Seven quantum particles joined as a network of 10 bonds: bounds from springs

Seven distinguishable particles of mass 1 move in the three-dimensional continuum at zero total momentum. They are bonded along 13, 15, 16, 25, 26, 34, 35, 36, 37, 46, and H = Σpᵢ²/2mᵢ + Σ_bonds v(r), with ħ = 1. Bound the ground-state energy E for v = −1/r and v = r.

Bounds are rounded outwards (lower ones down, upper ones up), and the constants in their formulas in the safe direction. Percentages come from the printed numbers.

If the kinetic energy is at least Σap², with each p conjugate to its bond, then E is at least the sum of the lowest levels e(a) of ap² + v. The naive split divides each particle's 1/2m equally among its bonds. Any springs kr²/2 on the bonds give a split that wastes nothing: if their ground state has ⟨r²⟩ = (3/2)D on a bond, then a = kD²/2 and p = Σₗ⟨rₗ·r⟩pₗ/⟨r²⟩ (optimized Hall–Post). In the tables D, a and e are rounded down in turn, and sums count each bond of a row. For k = 1 the normal modes' z = ω² solve z⁶ − 20z⁵ + 156z⁴ − 602z³ + 1202z² − 1168z + 427 = 0, and are 0.923, 1.66, 2.37, 3.65, 5.21, 6.19, so Σω = ΣD ≈ 10.47.
bonds | naive a | D | a
13 | 1/6 + 1/10 = 4/15 | 0.94504 | 0.44655
15 | 1/6 + 1/6 = 1/3 | 1.02830 | 0.52870
16 | 1/6 + 1/8 = 7/24 | 0.98826 | 0.48832
25 | 1/4 + 1/6 = 5/12 | 1.12560 | 0.63348
26 | 1/4 + 1/8 = 3/8 | 1.10213 | 0.60734
34 | 1/10 + 1/4 = 7/20 | 1.05183 | 0.55317
35 | 1/10 + 1/6 = 4/15 | 0.97608 | 0.47636
36 | 1/10 + 1/8 = 9/40 | 0.89400 | 0.39961
37 | 1/10 + 1/2 = 3/5 | 1.28732 | 0.82859
46 | 1/4 + 1/8 = 3/8 | 1.07008 | 0.57253

For v = −1/r, scaling gives e(a) = −0.25/a. The best springs obey k ∝ 1/D^(3/2), solved by iteration (0.06 s) and rounded.
bond | naive e | e at k = 1 | tuned k | D | a | e
13 | −0.9375 | −0.5599 | 0.94 | 1.0166 | 0.4857 | −0.5148
15 | −0.7500 | −0.4729 | 0.77 | 1.1618 | 0.5196 | −0.4812
16 | −0.8572 | −0.5120 | 0.86 | 1.0783 | 0.4999 | −0.5002
25 | −0.6000 | −0.3947 | 0.55 | 1.4532 | 0.5807 | −0.4306
26 | −0.6667 | −0.4117 | 0.58 | 1.4022 | 0.5701 | −0.4386
34 | −0.7143 | −0.4520 | 0.69 | 1.2494 | 0.5385 | −0.4643
35 | −0.9375 | −0.5249 | 0.83 | 1.1050 | 0.5067 | −0.4934
36 | −1.1112 | −0.6257 | 1 | 0.9766 | 0.4768 | −0.5244
37 | −0.4167 | −0.3018 | 0.25 | 2.4503 | 0.7504 | −0.3332
46 | −0.6667 | −0.4367 | 0.67 | 1.2717 | 0.5417 | −0.4616
Summing over bonds gives E ≥ −7.6578 (naive), −4.6923 (k = 1) and −4.6423 (tuned k). Parabolas α + 0.102 kr²/2 that touch v lie above it, so envelope theory gives Σα + (3/2)Σω ≤ −6.1876 + 12.9164 × √0.102, and E ≤ −2.0624. A Gaussian with variances sD has ⟨H⟩ ≤ 3.2291/s − 7.1329/√s, so E ≤ −3.9390 at s = 0.82. Write it as exp(−ρ²/4s). Any function of this hyperradius ρ sees at most −0.71758∇² − 28.980/ρ in 18 dimensions, the operator that reproduces those terms, so E ≤ −4.0497.
Thus −4.6423 ≤ E ≤ −4.0497. Relative to the best upper bound, the three splits fall short by 89%, 16% and 15%, and the envelope misses by 49%. Tuning the springs closes 8% of the gap left at k = 1.

For v = r, scaling gives e(a) ≥ 2.3381 a^(1/3). The best springs obey k ∝ 1/√D, solved by iteration (0.06 s) and rounded.
bond | naive e | e at k = 1 | tuned k | D | a | e
13 | 1.504 | 1.78711 | 0.97 | 0.96727 | 0.45377 | 1.79669
15 | 1.621 | 1.89059 | 0.93 | 1.06352 | 0.52594 | 1.88730
16 | 1.550 | 1.84118 | 0.95 | 1.01486 | 0.48922 | 1.84231
25 | 1.746 | 2.00804 | 0.88 | 1.19059 | 0.62370 | 1.99766
26 | 1.686 | 1.98003 | 0.89 | 1.16156 | 0.60040 | 1.97246
34 | 1.647 | 1.91932 | 0.91 | 1.09760 | 0.54815 | 1.91350
35 | 1.504 | 1.82603 | 0.95 | 1.00795 | 0.48258 | 1.83394
36 | 1.422 | 1.72216 | 1 | 0.91522 | 0.41881 | 1.74931
37 | 1.972 | 2.19605 | 0.8 | 1.42910 | 0.81693 | 2.18570
46 | 1.686 | 1.94146 | 0.91 | 1.11592 | 0.56660 | 1.93473
Summing over bonds gives E ≥ 16.338 (naive), 19.11197 (k = 1) and 19.11360 (tuned k). Parabolas α + 0.809 kr²/2 that touch v lie above it, so envelope theory gives Σα + (3/2)Σω ≤ 6.749 + 15.006 × √0.809, and E ≤ 20.247. A Gaussian with variances sD has ⟨H⟩ ≤ 3.7513/s + 16.678 √s, so E ≤ 19.169 at s = 0.587. Functions of its hyperradius see at most −0.83363∇² + 3.9860 ρ in 18 dimensions, so E ≤ 19.157.
Thus 19.11360 ≤ E ≤ 19.157. Relative to the best upper bound, the three splits fall short by 15%, 0.24% and 0.23%, and the envelope misses by 5.7%. Tuning the springs closes 4% of the gap left at k = 1.